Raising a lower bound with dressed operators: one Be–Se σ and one π bond and one empty orbital of BeSe at 2.20 Å

BeSe, with its nuclei 2.20 Å apart along z. We keep 4 electrons in 5 delocalized RHF/def2-SVP orbitals, named by their main parts, and freeze the other 34. Filled in the mean field: 1 = σ(Be–Se), 2 = π(Be–Se). Empty: 3 = sp(Be) + σ*(Be–Se), 4 = π*(Be–Se), 5 = sp(Be) − σ*(Be–Se).

Let a_p and b_p remove an up and a down electron from orbital p, and E_pq = a_p†a_q + b_p†b_q. Then H = Σ h_pq E_pq + ½ Σ (pq|rs) (E_pq E_rs − δ_qr E_ps) is defined by these rounded integrals, with h_pq = h_qp and (pq|rs) = (qp|rs) = (rs|pq). Any others are set to zero. That can drop small repulsion integrals, apart from their mean field, which we add to h. With that and the rounding, this H is only a model of the active space. Energies are in millihartree.
h11 = −1529, h22 = −1288, h33 = −1027, h44 = −975, h55 = −975, h13 = 162, h15 = −49, h24 = 67, h35 = 102
(11|11) = 418, (11|22) = 321, (11|33) = 291, (11|44) = 314, (11|55) = 370, (22|22) = 374, (22|33) = 223, (22|44) = 251, (22|55) = 306, (33|33) = 351, (33|44) = 308, (33|55) = 288, (44|44) = 339, (44|55) = 299, (55|55) = 352
(12|12) = 30, (13|13) = 51, (14|14) = 32, (15|15) = 62, (23|23) = 7, (24|24) = 46, (25|25) = 14, (34|34) = 35, (35|35) = 43, (45|45) = 21
(11|13) = −51, (11|15) = −15, (11|24) = 3, (11|35) = −20, (22|13) = −59, (22|15) = 35, (22|24) = −58, (22|35) = −46, (33|13) = 33, (33|15) = −16, (33|24) = 31, (33|35) = 44, (44|13) = 19, (44|15) = −40, (44|24) = 36, (44|35) = 17, (55|13) = −36, (55|15) = −7, (55|24) = −3, (55|35) = −15
(12|14) = 16, (12|23) = −6, (12|25) = 6, (12|34) = 14, (12|45) = −19, (13|15) = −24, (13|24) = 30, (13|35) = 37, (14|23) = 7, (14|25) = −11, (14|34) = 25, (14|45) = −18, (15|24) = −38, (15|35) = −25, (23|25) = −6, (23|34) = 7, (23|45) = 2, (24|35) = 28, (25|34) = −2, (25|45) = 2, (34|45) = −9

E₀ is the lowest energy of this finite-basis H for 4 electrons with total spin 0. ⟨H⟩ is linear in the moments γ_pq = ⟨E_pq⟩ and Γ(pq|rs) = ⟨E_pq E_rs⟩ − δ_qr γ_ps, the spin-free one- and two-electron reduced density matrices (RDMs). As H is real, we can take the state to be real, with γ_pq = γ_qp and Γ(pq|rs) = Γ(rs|pq) = Γ(qp|sr). Minimizing ⟨H⟩ over all values of the moments that meet a chosen set of necessary conditions is a semidefinite program, and gives a lower bound (the variational 2-RDM method, or bootstrap).

Our operators are the excitations E_pq, the triplet excitations M_pq = √6 b_p†a_q, the singlet pairs S_pq = b_q a_p + b_p a_q, the triplet pairs T_pq = √6 a_q a_p, the hole pairs S† and T†, and c_p = √2 a_p and c†. The square roots only clear fractions. Averaging a state over all directions of its spin leaves γ and Γ unchanged, so we always do so, for trial states too. Then γ and Γ determine the averages of our operators' products. Normal ordering gives
⟨S_pq†S_rs⟩ = Γ(pr|qs) + Γ(ps|qr)
⟨T_pq†T_rs⟩ = Γ(pr|qs) − Γ(ps|qr)
For holes, add 2δ_pq w_rs + 2δ_rs w_pq − δ_ps w_rq − δ_rq w_ps to each Γ(pq|rs), where w = δ − γ.

The N-representability conditions that we impose are:
- Sum rules, two for the number of electrons and one for the total spin: Σ γ_pp = 4, Σ_r Γ(pq|rr) = 3γ_pq and Σ_r Γ(pr|rq) = 0.
- Box bounds: 0 ≤ γ_pp ≤ 2, 0 ≤ Γ(pp|qq) ≤ 4, and any other γ is within ±1 and Γ within ±2.
- ⟨A†A⟩ ≥ 0 for each single operator A above.
- The square O†O has ⟨O†O⟩ ≥ 0 for every real combination O of the operators in a chosen basis, so that their moment matrix ⟨A†B⟩ is positive semidefinite. It has a block for each type of operator, and the constant 1 counts as type E. Complete blocks give the P (S, T), Q (S†, T†) and G (E, M) conditions.

This H is small enough to diagonalize, so we do that first. To make a trial state, we take the main kets of the exact lowest state, and optimize and round their amplitudes. This trial state, which we don't normalize, gives an upper bound. In its kets, pq creates the singlet pair a_p†b_q† + a_q†b_p†, and pp creates a_p†b_p†.
ψ = 100|11 22⟩ − 11|11 44⟩ + 10|11 24⟩ − 8|22 33⟩ − 5|22 55⟩ − 4|13 24⟩ − 4|22 44⟩ + 3|12 34⟩ − 3|12 45⟩ + 3|15 24⟩ + 3|22 35⟩ − 2|11 33⟩ + 2|11 35⟩ − 2|11 55⟩ + 2|13 44⟩ + 2|15 22⟩ − |15 44⟩ − |35 44⟩ + |44 55⟩
Its energy is U ≈ −3647.206, and its correlation energy, counted from its first ket, is 29. The orbitals hold 1.95, 1.93, 0.03, 0.07 and 0.02 electrons. By the gap we mean U minus the lower bound, and by a gain or loss a rise or fall of the lower bound. We also solve with complete blocks beforehand, and use that bound and E₀ to judge our progress and decide when to stop.

We start with these operators in the basis:
Complete blocks: E, M
The bound is then −3666.59.

The solver's cost grows with the size of the moment matrix, so here we add dressed operators: fixed combinations of up to 8 terms, each of which takes only one row. To find candidates, we take the matrix that each block would have if it were complete, as 1 − θ times its value at the minimizer plus θ times its value in ψ. We search it for small submatrices with a negative eigenvalue, and round the lowest eigenvectors of the most promising. There are three ways to use each: imposing only its own square, adding it to the basis as one operator, so that it can mix with the others in its block, and adding each of its terms separately. Each way includes the one before. At each step we try each candidate as one operator, and keep the one that gains most. Afterwards we compare the three ways for the winner and a random sample of the others. Choices are made before rounding, and ties or very near ties are broken arbitrarily. Gains, losses and computed bounds follow from the rounded gaps, so a very small gain or loss shows as zero. Moments, matrix entries, weights and other diagnostics are each rounded from unrounded values, so they can disagree in the last digits, or show as zero when small. Numbers are computed in floating point unless they are called proved. Proved bounds are rounded outwards, and the windows between them come from the printed numbers, as do percentages. By the minimizer we mean the optimal moments, taken near their analytic centre if they aren't unique.

The dual solution is a certificate: it writes ⟨H⟩ as the bound plus nonnegative terms, such as weighted squares. A term's slack is its value in ψ, so the slacks add up to the gap and show where the bound, or ψ, falls short. In a tight certificate, an operator's square can therefore have a large weight only if the operator nearly annihilates ψ. A certificate's split into squares isn't unique, so squares that we quote in different places can come from different splits. If a square averages to −v at the minimizer, forcing it up to zero should raise the bound by about kv²/2, where k is its stiffness. A new operator often gains more than that, since it allows other squares too. One extra solve gives the stiffness of every square: 1/k = gᵀ(∇²Φ)⁻¹g, where g is the gradient of that average with respect to the independent moments, and Φ = −μ Σ log det is the interior-point solver's barrier, summed over the blocks and scalar inequalities, at the central path's point with μ = gap/200.

Step 1. The gap is 19.38. We try 14 candidates, and show 5.
Slack in each block or other part of the certificate, leaving out any that rounds to zero: single operators 0.3, E 10.9, M 8.2.
Terms with most slack, taking at most one from each block: the square of E13 + 0.92 E44 + 0.91 E33 − 1.16 + … with weight 65 has 3.8; the square of M14 − 0.66 M23 + 0.61 M34 + 0.48 M54 + … with weight 8.3 has 2.2.
The minimizer has Γ(35|44) = 0.03 (−0.01 in ψ; coefficient 34 in ⟨H⟩, counting every term with this moment) and Γ(14|43) = 0.033 (0.006 in ψ; coefficient 50 in ⟨H⟩). For A = T34, B = T14 and C = T45,
⟨A†A⟩ = Γ(33|44) − Γ(34|43) = 0.002
⟨A†B⟩ = Γ(13|44) − Γ(14|43) = −0.09, ⟨B†B⟩ = Γ(11|44) − Γ(14|41) = 0.16
⟨A†C⟩ = Γ(34|45) − Γ(35|44) = −0.04, ⟨B†C⟩ = Γ(14|45) − Γ(15|44) = −0.02, ⟨C†C⟩ = Γ(44|55) − Γ(45|54) = 0.06
So O = A + 0.4B + 0.4C has ⟨O†O⟩ = −0.073, against 0.013 in ψ.
θ | O | ⟨O†O⟩ | in ψ | k | kv²/2 | gain from its square | as one operator | as separate terms
0.7 | S33 + 0.9 S44 + 0.7 S55 + 0.4 S13 + 0.2 S11 + 0.2 S22 | −1.3 | 0.03 | 13 | 11 | 7.88 | 7.88 | 8.31
0 | S33 + 0.9 S44 + 0.7 S55 | −0.75 | 0.15 | 15 | 4.2 | 3.53 | 3.53 | 3.66
0 | S44 + 0.9 S33 | −0.45 | 0.11 | 23 | 2.3 | 1.83 | 1.83 | 1.94
0 | S33 + S44 + 0.7 S55 + 0.4 S22 | −1.1 | 0.34 | 9.4 | 5.7 | 4.68 | 4.68 | 5.30
0 | T34 + 0.4 T14 + 0.4 T45 | −0.073 | 0.013 | 290 | 0.77 | 0.75 | 0.75 | 0.79
We keep S33 + 0.9 S44 + 0.7 S55 + 0.4 S13 + 0.2 S11 + 0.2 S22. To see why S44 and S22 go together, note that S44|11 44⟩ = S22|11 22⟩. These kets have amplitudes −11 and 100 in ψ, so they cancel in S44 + 0.11 S22. Its square averages to 0.010 in ψ, against 0.056 for S44 alone.

Step 2. The gap is 11.50. We try 15 candidates, and show 6.
Terms with most slack: the square of E13 + 0.86 E33 − 0.85 E15 + 0.79 E24 + … with weight 55 has 2.2; the square of M12 − 0.41 M45 − 0.38 M25 − 0.27 M54 + … with weight 13 has 1.3.
The minimizer has Γ(22|22) = 0.77 (1.89 in ψ). For A = S11†, B = S22†, C = S33† and D = S55†,
⟨A†A⟩ = 4 − 4γ11 + 2Γ(11|11) = 0.04
⟨A†B⟩ = 2Γ(12|12) = −0.18, ⟨B†B⟩ = 4 − 4γ22 + 2Γ(22|22) = 0.11
⟨A†C⟩ = 2Γ(13|13) = −0.20, ⟨B†C⟩ = 2Γ(23|23) = −0.13, ⟨C†C⟩ = 4 − 4γ33 + 2Γ(33|33) = 1.66
⟨A†D⟩ = 2Γ(15|15) = −0.35, ⟨B†D⟩ = 2Γ(25|25) = −0.17, ⟨C†D⟩ = 2Γ(35|35) = 0.02, ⟨D†D⟩ = 4 − 4γ55 + 2Γ(55|55) = 3.87
So O = A + 0.8B + 0.2C + 0.1D has ⟨O†O⟩ = −0.29, against 0.13 in ψ.
θ | O | ⟨O†O⟩ | in ψ | k | kv²/2 | gain from its square | as one operator | as separate terms
0.7 | S35 + 0.6 S33 + 0.2 S13 | −0.086 | 0.0025 | 360 | 1.3 | 1.16 | 1.27 | 1.42
0 | S35 + 0.5 S33 | −0.051 | 0.0011 | 510 | 0.66 | 0.66 | 0.85 | 1.20
0 | S11† + S22† − 0.2 S24† + 0.2 S33† − 0.1 S35† + 0.1 S44† + 0.1 S55† | −0.48 | 0.055 | 17 | 2.0 | 1.65 | 1.65 | 1.87
0.7 | S11† + S22† − 0.2 S24† + 0.1 S33† − 0.1 S35† + 0.1 S44† + 0.1 S55† | −0.47 | 0.012 | 19 | 2.1 | 1.71 | 1.71 | 1.87
0 | S11† + 0.8 S22† + 0.2 S33† + 0.1 S55† | −0.29 | 0.13 | 26 | 1.1 | 1.01 | 1.01 | 1.29
0.7 | T34 + 0.8 T45 + 0.6 T14 + 0.6 T23 | −0.16 | 0.008 | 54 | 0.69 | 0.84 | 0.84 | 1.25
We keep S11† + S22† − 0.2 S24† + 0.1 S33† − 0.1 S35† + 0.1 S44† + 0.1 S55†. Note that S22†|11 44⟩ = S44†|11 22⟩. These kets have amplitudes −11 and 100 in ψ, so they cancel in S22† + 0.11 S44†. Its square averages to 0.010 in ψ, against 0.056 for S22† alone.

Step 3. The gap is 9.79. We try 15 candidates, and show 5.
Slack by part: single operators 0.3, E 6.8, M 2.3, S 0.3, S† 0.1.
The minimizer has Γ(33|35) = −0.060 (−0.01 in ψ; coefficient 88 in ⟨H⟩), Γ(13|33) = −0.09 (0.00 in ψ; coefficient 66 in ⟨H⟩), Γ(11|33) = 0.96, Γ(13|31) = −0.45, Γ(13|35) = −0.07, Γ(15|33) = 0.05, Γ(33|33) = 0.087, Γ(33|55) = 0.016 and Γ(35|53) = 0.009. For O = S35 + 0.7 S33 + 0.2 S13,
⟨O†O⟩ = [Γ(33|55) + Γ(35|53)] + 0.98Γ(33|33) + 0.04[Γ(11|33) + Γ(13|31)] + 2.8Γ(33|35) + 0.4[Γ(13|35) + Γ(15|33)] + 0.56Γ(13|33) = 0.025 + 0.085 + 0.020 − 0.168 − 0.008 − 0.050 = −0.096, against 0.0037 in ψ.
θ | O | ⟨O†O⟩ | in ψ | k | kv²/2 | gain from its square | as one operator | as separate terms
0.7 | S35 + 0.6 S33 + 0.2 S13 | −0.086 | 0.0025 | 370 | 1.4 | 1.16 | 1.39 | 1.49
0 | S35 + 0.7 S33 + 0.2 S13 | −0.10 | 0.004 | 290 | 1.5 | 1.12 | 1.28 | 1.49
0 | S35 + 0.8 S33 − 0.6 S55 + 0.5 S44 + 0.4 S13 | −0.24 | 0.014 | 23 | 0.66 | 0.57 | 0.59 | 1.70
0 | S11† − 0.4 S13† + 0.2 S22† + 0.1 S33† − 0.1 S35† + 0.1 S55† + 0.05 S44† | −0.040 | 0.017 | 620 | 0.50 | 0.53 | 0.59 | 0.72
0 | T34 + 0.8 T23 + 0.7 T14 + 0.7 T45 + 0.5 T25 | −0.22 | 0.019 | 38 | 0.92 | 0.99 | 0.99 | 1.32
We keep S35 + 0.6 S33 + 0.2 S13. Since S13 takes an electron from the nearly empty sp(Be) + σ*(Be–Se), it nearly annihilates ψ, and its square averages to only 0.026 there.

Step 4. The gap is 8.40. We try 13 candidates, and show 4.
Terms with most slack: the square of E15 − 0.78 E13 − 0.7 E44 + 0.76 + … with weight 80 has 1.8; the square of M12 − 0.87 M25 + 0.24 M23 − 0.21 M54 + … with weight 7.6 has 0.7; the square of T15 with weight 40 has 0.38.
The minimizer has Γ(23|32) = 0.35 (−0.03 in ψ; coefficient 7 in ⟨H⟩) and Γ(24|35) = −0.06 (0.00 in ψ; coefficient 56 in ⟨H⟩). For A = T23, B = T45, C = T14 and D = T34,
⟨A†A⟩ = Γ(22|33) − Γ(23|32) = 0.13
⟨A†B⟩ = Γ(24|35) − Γ(25|34) = −0.088, ⟨B†B⟩ = Γ(44|55) − Γ(45|54) = 0.05
⟨A†C⟩ = Γ(12|43) − Γ(13|42) = −0.122, ⟨B†C⟩ = Γ(14|45) − Γ(15|44) = −0.020, ⟨C†C⟩ = Γ(11|44) − Γ(14|41) = 0.15
⟨A†D⟩ = Γ(23|34) − Γ(24|33) = 0.02, ⟨B†D⟩ = Γ(34|45) − Γ(35|44) = 0.00, ⟨C†D⟩ = Γ(13|44) − Γ(14|43) = −0.06, ⟨D†D⟩ = Γ(33|44) − Γ(34|43) = 0.02
So O = A + B + 0.9C + 0.5D has ⟨O†O⟩ = −0.16, against 0.022 in ψ.
θ | O | ⟨O†O⟩ | in ψ | k | kv²/2 | gain from its square | as one operator | as separate terms
0 | S55 − 0.9 S33 − 0.7 S44 − 0.6 S13 − 0.6 S35 − 0.5 S24 | −0.21 | 0.010 | 4.2 | 0.09 | 0.09 | 0.12 | 0.38
0 | T23 + T45 + 0.9 T14 + 0.5 T34 | −0.16 | 0.022 | 18 | 0.23 | 0.27 | 0.27 | 0.39
0.7 | T23 + T45 + 0.6 T14 + 0.5 T34 + 0.4 T25 | −0.16 | 0.013 | 18 | 0.23 | 0.25 | 0.25 | 0.40
0 | T15 − 0.9 T24 | −0.041 | 0.0007 | 510 | 0.43 | 0.46 | 0.46 | 0.63
We keep T15 − 0.9 T24. Since T24 takes an electron from the nearly empty π*(Be–Se), it nearly annihilates ψ, and its square averages to only 0.019 there.

Step 5. The gap is 7.94. We try 13 candidates, and show 6.
The minimizer has Γ(23|32) = 0.37 (−0.03 in ψ; coefficient 7 in ⟨H⟩) and Γ(23|34) = −0.10 (0.00 in ψ; coefficient 14 in ⟨H⟩). For A = T14, B = T23, C = T45 and D = T34,
⟨A†A⟩ = Γ(11|44) − Γ(14|41) = 0.14
⟨A†B⟩ = Γ(12|43) − Γ(13|42) = −0.123, ⟨B†B⟩ = Γ(22|33) − Γ(23|32) = 0.11
⟨A†C⟩ = Γ(14|45) − Γ(15|44) = −0.019, ⟨B†C⟩ = Γ(24|35) − Γ(25|34) = −0.068, ⟨C†C⟩ = Γ(44|55) − Γ(45|54) = 0.04
⟨A†D⟩ = Γ(13|44) − Γ(14|43) = −0.072, ⟨B†D⟩ = Γ(23|34) − Γ(24|33) = 0.011, ⟨C†D⟩ = Γ(34|45) − Γ(35|44) = 0.00, ⟨D†D⟩ = Γ(33|44) − Γ(34|43) = 0.02
So O = A + B + 0.9C + 0.8D has ⟨O†O⟩ = −0.21, against 0.025 in ψ.
θ | O | ⟨O†O⟩ | in ψ | k | kv²/2 | gain from its square | as one operator | as separate terms
0 | S34 + 0.3 S14 + 0.2 S23 + 0.1 S12 | −0.063 | 0.0026 | 390 | 0.77 | 0.52 | 0.52 | 0.55
0 | S34 + 0.3 S14 + 0.2 S23 | −0.062 | 0.011 | 420 | 0.81 | 0.47 | 0.47 | 0.47
0 | T23 + T45 + 0.7 T14 | −0.11 | 0.020 | 21 | 0.13 | 0.13 | 0.13 | 0.15
0.7 | T45 + 0.8 T23 + 0.5 T14 | −0.077 | 0.011 | 33 | 0.10 | 0.11 | 0.11 | 0.15
0 | T14 + T23 + 0.9 T45 + 0.8 T34 | −0.21 | 0.025 | 19 | 0.42 | 0.42 | 0.42 | 0.66
0.7 | T23 + T34 + T45 + 0.9 T14 | −0.22 | 0.016 | 15 | 0.36 | 0.40 | 0.40 | 0.66
We keep S34 + 0.3 S14 + 0.2 S23 + 0.1 S12. Note that S34|12 34⟩ = −2 S12|11 22⟩ and S34|13 24⟩ = S12|11 22⟩. In ψ, |12 34⟩, |13 24⟩ and |11 22⟩ have amplitudes 3, −4 and 100, so they cancel in S34 + 0.1 S12. Its square averages to 0.0019 in ψ, against 0.020 for S34 alone.

Step 6. The gap is 7.42. We try 14 candidates, and show 4.
The minimizer has Γ(23|32) = 0.39 (−0.03 in ψ; coefficient 7 in ⟨H⟩). For A = T23, B = T14, C = T45 and D = T34,
⟨A†A⟩ = Γ(22|33) − Γ(23|32) = 0.11
⟨A†B⟩ = Γ(12|43) − Γ(13|42) = −0.123, ⟨B†B⟩ = Γ(11|44) − Γ(14|41) = 0.12
⟨A†C⟩ = Γ(24|35) − Γ(25|34) = −0.074, ⟨B†C⟩ = Γ(14|45) − Γ(15|44) = −0.013, ⟨C†C⟩ = Γ(44|55) − Γ(45|54) = 0.03
⟨A†D⟩ = Γ(23|34) − Γ(24|33) = 0.01, ⟨B†D⟩ = Γ(13|44) − Γ(14|43) = −0.06, ⟨C†D⟩ = Γ(34|45) − Γ(35|44) = 0.00, ⟨D†D⟩ = Γ(33|44) − Γ(34|43) = 0.03
So O = A + 0.9B + 0.9C + 0.5D has ⟨O†O⟩ = −0.18, against 0.023 in ψ.
θ | O | ⟨O†O⟩ | in ψ | k | kv²/2 | gain from its square | as one operator | as separate terms
0 | S55 − 0.9 S33 − 0.5 S13 | −0.14 | 0.008 | 14 | 0.14 | 0.10 | 0.19 | 0.40
0.7 | S33 − 0.9 S55 + 0.7 S13 + 0.7 S44 + 0.6 S24 + 0.1 S11 | −0.35 | 0.011 | 5.1 | 0.31 | 0.28 | 0.33 | 1.04
0.7 | S55 − 0.8 S33 − 0.4 S13 | −0.12 | 0.005 | 18 | 0.13 | 0.10 | 0.16 | 0.40
0 | T23 + 0.9 T14 + 0.9 T45 + 0.5 T34 | −0.18 | 0.023 | 23 | 0.37 | 0.37 | 0.37 | 0.56
We keep T23 + 0.9 T14 + 0.9 T45 + 0.5 T34.

Step 7. The gap is 7.05. We try 13 candidates, and show 5.
The minimizer has Γ(13|33) = −0.102 (0.00 in ψ; coefficient 66 in ⟨H⟩), Γ(13|31) = −0.42 (0.01 in ψ; coefficient 51 in ⟨H⟩), Γ(35|35) = 0.029 (0.008 in ψ; coefficient 43 in ⟨H⟩), Γ(11|33) = 0.88, Γ(15|35) = 0.033, Γ(33|33) = 0.056 and Γ(55|55) = 0.013. For O = S55 − 0.9 S33 − 0.5 S13,
⟨O†O⟩ = 2Γ(55|55) + 1.62Γ(33|33) + 0.25[Γ(11|33) + Γ(13|31)] − 3.6Γ(35|35) − 2Γ(15|35) + 1.8Γ(13|33) = 0.026 + 0.091 + 0.115 − 0.104 − 0.066 − 0.184 = −0.122, against 0.008 in ψ.
θ | O | ⟨O†O⟩ | in ψ | k | kv²/2 | gain from its square | as one operator | as separate terms
0 | S55 − 0.9 S33 − 0.5 S13 | −0.12 | 0.008 | 14 | 0.10 | 0.09 | 0.19 | 0.43
0.7 | S33 − 0.9 S55 + 0.7 S13 + 0.7 S44 + 0.6 S24 + 0.1 S11 | −0.31 | 0.011 | 5.0 | 0.24 | 0.24 | 0.26 | 0.97
0.7 | S11† − 0.9 S22† + 0.5 S24† + 0.06 S33† + 0.04 S55† | −0.062 | 0.0065 | 32 | 0.06 | 0.07 | 0.08 | 0.18
0.7 | T14 − 0.8 T25 + 0.7 T34 + 0.6 T23 − 0.1 T12 | −0.069 | 0.0077 | 120 | 0.29 | 0.31 | 0.37 | 0.49
0.7 | T25 − 0.8 T14 − 0.5 T23 + 0.1 T12 | −0.037 | 0.0061 | 360 | 0.25 | 0.26 | 0.29 | 0.38
We keep T14 − 0.8 T25 + 0.7 T34 + 0.6 T23 − 0.1 T12.

Step 8. The gap is 6.68. We try 16 candidates, and show 5.
The minimizer has Γ(22|22) = 1.03 (1.89 in ψ). For A = S22†, B = S11† and C = S24†,
⟨A†A⟩ = 4 − 4γ22 + 2Γ(22|22) = 0.113
⟨A†B⟩ = 2Γ(12|12) = 0.018, ⟨B†B⟩ = 4 − 4γ11 + 2Γ(11|11) = 0.048
⟨A†C⟩ = −2γ24 + 2Γ(22|24) = 0.226, ⟨B†C⟩ = 2Γ(12|14) = −0.050, ⟨C†C⟩ = 2 − γ22 − γ44 + Γ(22|44) + Γ(24|42) = 0.50
So O = A − 0.7B − 0.5C has ⟨O†O⟩ = −0.025, against 0.013 in ψ.
θ | O | ⟨O†O⟩ | in ψ | k | kv²/2 | gain from its square | as one operator | as separate terms
0 | S55 − 0.8 S33 − 0.6 S13 − 0.6 S44 | −0.10 | 0.032 | 8.1 | 0.04 | 0.05 | 0.10 | 0.42
0.7 | S33 + 0.8 S44 − 0.8 S55 + 0.7 S13 + 0.7 S24 + 0.1 S11 | −0.20 | 0.011 | 4.8 | 0.10 | 0.12 | 0.14 | 0.89
0.7 | S55 − 0.6 S33 − 0.6 S44 − 0.5 S13 − 0.5 S24 | −0.12 | 0.007 | 12 | 0.09 | 0.10 | 0.14 | 0.67
0 | S22† − 0.7 S11† − 0.5 S24† | −0.025 | 0.013 | 38 | 0.01 | 0.02 | 0.03 | 0.11
0 | S11† − 0.5 S13† + 0.1 S33† − 0.1 S35† + 0.1 S55† | −0.025 | 0.027 | 370 | 0.12 | 0.13 | 0.38 | 0.44
We keep S11† − 0.5 S13† + 0.1 S33† − 0.1 S35† + 0.1 S55†. Note that S11†|22 33⟩ = S33†|11 22⟩. These kets have amplitudes −8 and 100 in ψ, so they cancel in S11† + 0.08 S33†. Its square averages to 0.024 in ψ, against 0.047 for S11† alone.

Step 9. The gap is 6.30. We try 14 candidates, and show 5.
The minimizer has Γ(15|51) = 0.013 (0.004 in ψ; coefficient 62 in ⟨H⟩) and Γ(11|35) = −0.07 (−0.02 in ψ; coefficient −40 in ⟨H⟩). For A = T15 and B = T13,
⟨A†A⟩ = Γ(11|55) − Γ(15|51) = 0
⟨A†B⟩ = Γ(11|35) − Γ(13|51) = −0.081, ⟨B†B⟩ = Γ(11|33) − Γ(13|31) = 1.41
So O = A + 0.06B has ⟨O†O⟩ = −0.0046, against 0.0084 in ψ.
θ | O | ⟨O†O⟩ | in ψ | k | kv²/2 | gain from its square | as one operator | as separate terms
0 | S55 − 0.9 S44 − 0.7 S13 − 0.7 S33 − 0.5 S24 | −0.14 | 0.021 | 6.4 | 0.06 | 0.07 | 0.10 | 0.70
0 | S22† + 0.4 S15† − 0.4 S24† − 0.3 S13† − 0.1 S35† + 0.05 S55† + 0.04 S44† | −0.033 | 0.017 | 380 | 0.21 | 0.20 | 0.21 | 0.33
0 | T25 − 0.5 T14 + 0.04 T12 | −0.012 | 0.0086 | 670 | 0.05 | 0.05 | 0.05 | 0.07
0.7 | T15 − 0.6 T24 + 0.1 T13 | −0.0067 | 0.00005 | 1300 | 0.03 | 0.02 | 0.11 | 0.15
0 | T15 + 0.06 T13 | −0.0046 | 0.0084 | 5100 | 0.05 | 0.05 | 0.14 | 0.15
We keep S22† + 0.4 S15† − 0.4 S24† − 0.3 S13† − 0.1 S35† + 0.05 S55† + 0.04 S44†.

Step 10. The gap is 6.09. We try 14 candidates, and show 5.
Terms with most slack: the square of E15 − 0.74 E13 − 0.69 E33 + 0.95 + … with weight 90 has 1.5; the square of M15 − 0.59 M35 − 0.52 M33 − 0.49 M22 + … with weight 22 has 0.42; the square of S11† + 0.8 S22† − 0.53 S13† − 0.27 S24† + … with weight 12 has 0.41.
The minimizer has Γ(13|33) = −0.11 (0.00 in ψ; coefficient 66 in ⟨H⟩) and Γ(13|31) = −0.46 (0.01 in ψ; coefficient 51 in ⟨H⟩). For A = S55, B = S33, C = S44 and D = S13,
⟨A†A⟩ = 2Γ(55|55) = 0.022
⟨A†B⟩ = 2Γ(35|35) = 0.024, ⟨B†B⟩ = 2Γ(33|33) = 0.13
⟨A†C⟩ = 2Γ(45|45) = 0.024, ⟨B†C⟩ = 2Γ(34|34) = 0.046, ⟨C†C⟩ = 2Γ(44|44) = 0.07
⟨A†D⟩ = 2Γ(15|35) = 0.057, ⟨B†D⟩ = 2Γ(13|33) = −0.226, ⟨C†D⟩ = 2Γ(14|34) = −0.13, ⟨D†D⟩ = Γ(11|33) + Γ(13|31) = 0.50
So O = A − 0.7B − 0.6C − 0.5D has ⟨O†O⟩ = −0.081, against 0.026 in ψ.
θ | O | ⟨O†O⟩ | in ψ | k | kv²/2 | gain from its square | as one operator | as separate terms
0 | S55 − 0.7 S33 − 0.6 S44 − 0.5 S13 | −0.081 | 0.026 | 11 | 0.04 | 0.04 | 0.05 | 0.45
0.7 | S44 + 0.9 S33 + 0.7 S13 + 0.6 S24 − 0.6 S55 + 0.1 S11 + 0.1 S22 | −0.18 | 0.013 | 6.7 | 0.11 | 0.12 | 0.16 | 0.79
0.7 | S11† − 0.4 S22† + 0.26 S24† + 0.07 S33† + 0.05 S55† − 0.04 S35† + 0.02 S44† | −0.0079 | 0.0027 | 1100 | 0.03 | 0.05 | 0.08 | 0.15
0 | T15 − 0.5 T35 | −0.0076 | 0.0095 | 2100 | 0.06 | 0.07 | 0.07 | 0.09
0 | T15 + 0.05 T13 | −0.0038 | 0.0086 | 6200 | 0.04 | 0.05 | 0.12 | 0.12
We keep S44 + 0.9 S33 + 0.7 S13 + 0.6 S24 − 0.6 S55 + 0.1 S11 + 0.1 S22. Note that S33|22 33⟩ = S11|11 22⟩. These kets have amplitudes −8 and 100 in ψ, so they cancel in S33 + 0.08 S11. Its square averages to 0.0023 in ψ, against 0.025 for S33 alone.

Step 11. The gap is 5.93. We try 13 candidates, and show 5.
θ | O | ⟨O†O⟩ | in ψ | k | kv²/2 | gain from its square | as one operator | as separate terms
0 | S44 − 0.8 S33 + 0.6 S24 − 0.5 S55 − 0.4 S35 | −0.062 | 0.015 | 77 | 0.15 | 0.12 | 0.17 | 0.55
0 | S44 − 0.7 S33 + 0.6 S24 | −0.029 | 0.011 | 88 | 0.04 | 0.03 | 0.22 | 0.29
0 | S55 + 0.9 S33 + 0.3 S13 + 0.1 S11 + 0.1 S22 | −0.041 | 0.017 | 170 | 0.14 | 0.13 | 0.19 | 0.63
0 | S22† − 0.6 S11† − 0.5 S24† + 0.2 S15† − 0.1 S35† + 0.02 S44† | −0.012 | 0.025 | 210 | 0.02 | 0.01 | 0.06 | 0.15
0 | T25 + 0.7 T34 − 0.3 T14 + 0.1 T12 | −0.032 | 0.010 | 280 | 0.14 | 0.16 | 0.18 | 0.29
We keep S44 − 0.7 S33 + 0.6 S24.

Step 12. The gap is 5.71. We try 11 candidates, and show 5.
θ | O | ⟨O†O⟩ | in ψ | k | kv²/2 | gain from its square | as one operator | as separate terms
0 | S45 − 0.1 S12 | −0.010 | 0.0009 | 3000 | 0.15 | 0.12 | 0.16 | 0.24
0 | S45 + 0.6 S34 + 0.3 S25 + 0.2 S23 − 0.1 S12 | −0.037 | 0.0082 | 440 | 0.30 | 0.24 | 0.25 | 0.51
0 | S11† − 0.9 S22† + 0.5 S24† − 0.2 S15† + 0.06 S33† + 0.05 S35† + 0.03 S55† | −0.015 | 0.016 | 250 | 0.03 | 0.04 | 0.06 | 0.12
0 | T25 + 0.8 T34 + 0.3 T23 | −0.031 | 0.028 | 280 | 0.13 | 0.13 | 0.28 | 0.33
0 | T25 + 0.6 T34 − 0.3 T14 + 0.06 T12 | −0.038 | 0.0086 | 460 | 0.33 | 0.35 | 0.36 | 0.37
We keep T25 + 0.6 T34 − 0.3 T14 + 0.06 T12.

Step 13. The gap is 5.35. We try 12 candidates, and show 5.
Slack by part: single operators 0.6, E 2.7, M 0.8, S 0.5, S† 0.5, T 0.3.
θ | O | ⟨O†O⟩ | in ψ | k | kv²/2 | gain from its square | as one operator | as separate terms
0 | S45 − 0.1 S12 | −0.0093 | 0.00094 | 3500 | 0.15 | 0.15 | 0.17 | 0.31
0 | S33 + S55 + 0.4 S13 + 0.1 S11 | −0.038 | 0.011 | 100 | 0.07 | 0.07 | 0.34 | 0.45
0.7 | S45 − 0.2 S14 + 0.1 S23 − 0.08 S12 | −0.016 | 0.0004 | 1900 | 0.24 | 0.25 | 0.25 | 0.56
0 | S11† − 0.7 S22† + 0.4 S24† + 0.1 S33† + 0.05 S55† | −0.0077 | 0.012 | 470 | 0.01 | 0.02 | 0.05 | 0.09
0 | T15 + 0.1 T13 | −0.0058 | 0.0077 | 2100 | 0.04 | 0.03 | 0.19 | 0.22
We keep S33 + S55 + 0.4 S13 + 0.1 S11.

Step 14. The gap is 5.01. We try 11 candidates, and show 6.
θ | O | ⟨O†O⟩ | in ψ | k | kv²/2 | gain from its square | as one operator | as separate terms
0 | S45 − 0.1 S12 | −0.010 | 0.0009 | 3300 | 0.17 | 0.12 | 0.12 | 0.26
0.7 | S45 + 0.9 S34 + 0.2 S23 | −0.029 | 0.0008 | 370 | 0.16 | 0.13 | 0.33 | 0.48
0 | S45 + 0.6 S34 + 0.2 S23 − 0.1 S12 | −0.023 | 0.010 | 550 | 0.15 | 0.13 | 0.13 | 0.49
0.7 | S45 + 0.5 S34 + 0.1 S23 − 0.04 S12 | −0.021 | 0.0002 | 1000 | 0.22 | 0.15 | 0.25 | 0.49
0 | T15 − 0.6 T35 | −0.010 | 0.0095 | 2300 | 0.12 | 0.16 | 0.22 | 0.26
0.7 | T15 − 0.6 T24 − 0.4 T35 + 0.05 T13 | −0.014 | 0.0001 | 920 | 0.09 | 0.10 | 0.17 | 0.36
We keep S45 + 0.9 S34 + 0.2 S23. The operator S34 + 1.3 S45 takes an electron from the combination of orbitals φ3 + 1.3φ5 (where φ_p is orbital p), which holds only 0.003 electrons. So its square averages to only 0.0010 in ψ, against 0.020 for S34 alone.

Step 15. The gap is 4.68. We try 11 candidates, and show 4.
θ | O | ⟨O†O⟩ | in ψ | k | kv²/2 | gain from its square | as one operator | as separate terms
0.7 | S34 + 0.2 S14 + 0.2 S23 + 0.07 S12 | −0.0038 | 0.0010 | 17000 | 0.12 | 0.14 | 0.14 | 0.16
0 | S24 + 0.9 S44 − 0.5 S15 + 0.1 S11 + 0.1 S13 | −0.019 | 0.025 | 260 | 0.05 | 0.04 | 0.07 | 0.19
0 | T15 + 0.06 T13 | −0.0050 | 0.0084 | 5100 | 0.06 | 0.08 | 0.16 | 0.17
0 | T15 − 0.6 T35 | −0.011 | 0.0095 | 2100 | 0.13 | 0.15 | 0.25 | 0.28
We keep T15 − 0.6 T35.

Step 16. The gap is 4.43. We try 11 candidates, and show 6.
θ | O | ⟨O†O⟩ | in ψ | k | kv²/2 | gain from its square | as one operator | as separate terms
0 | S24 − 0.7 S15 + 0.6 S44 + 0.1 S11 + 0.1 S13 − 0.1 S22 | −0.024 | 0.047 | 250 | 0.07 | 0.07 | 0.17 | 0.30
0 | S15 − 0.9 S24 − 0.7 S44 − 0.1 S11 | −0.024 | 0.022 | 250 | 0.07 | 0.07 | 0.13 | 0.30
0.7 | S55 − 0.4 S35 + 0.4 S44 − 0.3 S15 + 0.2 S24 + 0.1 S11 + 0.06 S22 | −0.0086 | 0.0015 | 1600 | 0.06 | 0.05 | 0.14 | 0.30
0.7 | T34 − 0.9 T45 − 0.4 T25 + 0.3 T14 − 0.02 T12 | −0.014 | 0.0008 | 360 | 0.04 | 0.04 | 0.05 | 0.13
0.7 | T34 − 0.8 T45 + 0.1 T14 | −0.0095 | 0.00093 | 620 | 0.03 | 0.03 | 0.05 | 0.13
0 | T15 − 0.3 T35 | −0.0020 | 0.0095 | 11000 | 0.02 | 0.02 | 0.03 | 0.03
We keep S24 − 0.7 S15 + 0.6 S44 + 0.1 S11 + 0.1 S13 − 0.1 S22.

With 16 dressed operators, the bound is −3651.47 and the gap is 4.26. We stop here, because the gap meets our target of 4.28. We did try 13 more candidates, which would have gained up to 0.13, but we leave them out. The operators' squares alone would leave a gap of 5.66, and their separate terms (32 operators) would leave 3.64.
For comparison, a greedy search with up to 16 plain operators, which also adds many operators at once and prunes them, picks these, with the gap after each: S22, S33, S44 and S55 → 14.08; S11 → 12.38; S13 → 11.07; S35 → 9.57; S11†, S22†, S33†, S44† and S55† → 7.74; S13† and S35† → 7.10; S23 and S34 → 6.70.

Completing every block, which gives all of P, Q and G, would leave a gap of 3.59. Adding the T1 and T2 conditions as well, ⟨O†O + OO†⟩ ≥ 0 for every cubic O, would leave 0.596.

The sum-of-squares certificate for the conditions that we chose, rounded to rational numbers and verified in exact arithmetic, proves E₀ ≥ −3651.48. These are some of its main squares:
weight | operator | slack
177 | E15 − 0.34 E24 − 0.29 E35 + 0.15 E22 + … | 0.68
82 | E13 + 0.5 E24 + 0.46 E35 + 0.42 E33 + … | 0.74
29 | E12 + 0.71 E34 − 0.51 E54 + 0.27 E25 + … | 0.43
29 | M15 − 0.46 M33 − 0.46 M35 − 0.39 M22 + … | 0.29
17 | M13 + 0.64 M24 + 0.39 M11 + 0.3 M22 + … | 0.16
14 | M14 − 0.51 M25 + 0.44 M45 − 0.37 M34 + … | 0.06

With the trial state, we have proved −3651.48 ≤ E₀ ≤ −3647.20, a window of 4.28, or 15% of ψ's correlation energy. Our earlier diagonalization gave E₀ ≈ −3647.64, so the lower bound is off by 3.84 and the upper by 0.44.